A strict-correlation bound on the ground state of three electrons hopping on 5 sites of a face-centred cubic lattice

A finite lattice model has three spin-polarized electrons, at most one per site. With coordinates in units of 1/√2, the sites are A (1,0,0), B (2,1,0), C (2,0,1), D (1,1,1), E (0,2,1). The softened Coulomb pair energy 300/√(r² + 9) is rounded to w = 95, 87, 83 at squared distances r² = 1, 3, 4. An attraction −w to each of A and E (−140 on the site itself) gives the rounded site energies v = A −227, B −182, C −178, D −190, E −227. With n_i counting the particles on site i, the Hamiltonian is Ĥ = T + Σ v_i n_i + W, where W is the total repulsion and T hops with amplitude −t = −30 along the bonds AB, AC, AD, BC, BD, CD, DE. E₀ is its lowest eigenvalue.

Bounds are rounded outwards (lower ones down, upper ones up). Gaps come from the printed numbers.

The pair energies are
   B  C  D  E
A 95 95 95 87
B    95 95 87
C       95 83
D          95

Upper bounds. Without hopping, a best configuration (list of occupied sites) is ABE, with repulsion 95 + 87 + 87 = 269 and site energy −636, so E₀ ≤ −367. A trial vector from diagonalizing 10 states gives E₀ ≤ −433.88428, with ⟨n⟩ = A 1.00, B 0.38, C 0.37, D 0.32, E 0.93. Gaps are relative to the 66.88428 that hopping gains.

Lower bounds. For any potential u, Ĥ = (T + Σ (v_i + u_i) n_i) + (W − Σ u_i n_i). The first part describes free fermions, and is at least the sum of its lowest filled levels, which are rounded down here. The second is classical, and is at least its minimum over the 10 configurations.
1. Take u = 0. The filled levels sum to −291.14474 − 233.89035 − 180.05288 = −705.08797. The classical minimum is 265, at ACE (tied with BCE). So E₀ ≥ −440.08797 (gap 9.3%).
2. Take u = −v, which leaves bare hopping. The filled levels sum to −92.58391 − 12.84021 + 30.00000 = −75.42412. The classical minimum is 269 − 636 = −367, at ABE (tied with ACE and ADE). So E₀ ≥ −442.42412 (gap 13%).
3. Take the mean field of the trial occupations, Σ_{j≠i} w_ij ⟨n_j⟩, rounded and shifted: u = (2, 60, 58, 74, 0). The filled levels sum to −261.84368 − 230.54310 − 143.50310 = −635.88988. The classical minimum is 285 − 192 = 93, at BCD. So E₀ ≥ −542.88988 (gap 163%).
4. Maximize over u, which is Kohn–Sham theory with the strictly correlated functional, and round: u = (8, 8, 4, 16, 0). The filled levels sum to −282.43445 − 232.32473 − 172.27065 = −687.02983. The classical minimum is 285 − 32 = 253, at ABD (tied with ABE, ACE, ADE, BCE, BDE and CDE). So E₀ ≥ −434.02983 (gap 0.22%).

Before u is rounded, mixtures of the free ground states and of the classical minima share one density, A 1.00, B 0.38, C 0.38, D 0.32, E 0.92 (uncertified). The determinant of the filled levels is itself a trial state, with energy at most −433.8. The gap of 0.14555 has two sources: the trial vector lies 0.00529 above step 4's sum of levels and 0.14026 above its classical minimum. Seven of the vector's likeliest configurations are
configuration | repulsion W | Σu | W − Σu above its minimum | probability
ABE | 95 + 87 + 87 = 269 | 16 | 0 | 0.3426
ACE | 95 + 87 + 83 = 265 | 12 | 0 | 0.3384
ADE | 95 + 87 + 95 = 277 | 24 | 0 | 0.2441
ABD | 95 + 95 + 95 = 285 | 32 | 0 | 0.0376
ACD | 95 + 95 + 95 = 285 | 28 | 4 | 0.0351
BDE | 95 + 87 + 95 = 277 | 24 | 0 | 0.0011
CDE | 95 + 83 + 95 = 273 | 20 | 0 | 0.0010

Changing the hopping, with u optimized anew and each gap relative to that hopping's gain:
t | E₀ ≥, with u = 0 | E₀ ≥, best u | E₀ ≤ | gap
2 | −380.1 | −371.04865 | −371.04698 | 0.041%
5 | −384.5 | −377.2890 | −377.2795 | 0.092%
20 | −416.7 | −410.617 | −410.527 | 0.21%
30 | −440.1 | −434.02983 | −433.88428 | 0.22%
50 | −488.6 | −482.204 | −481.970 | 0.20%
200 | −862.7 | −855.583 | −855.158 | 0.087%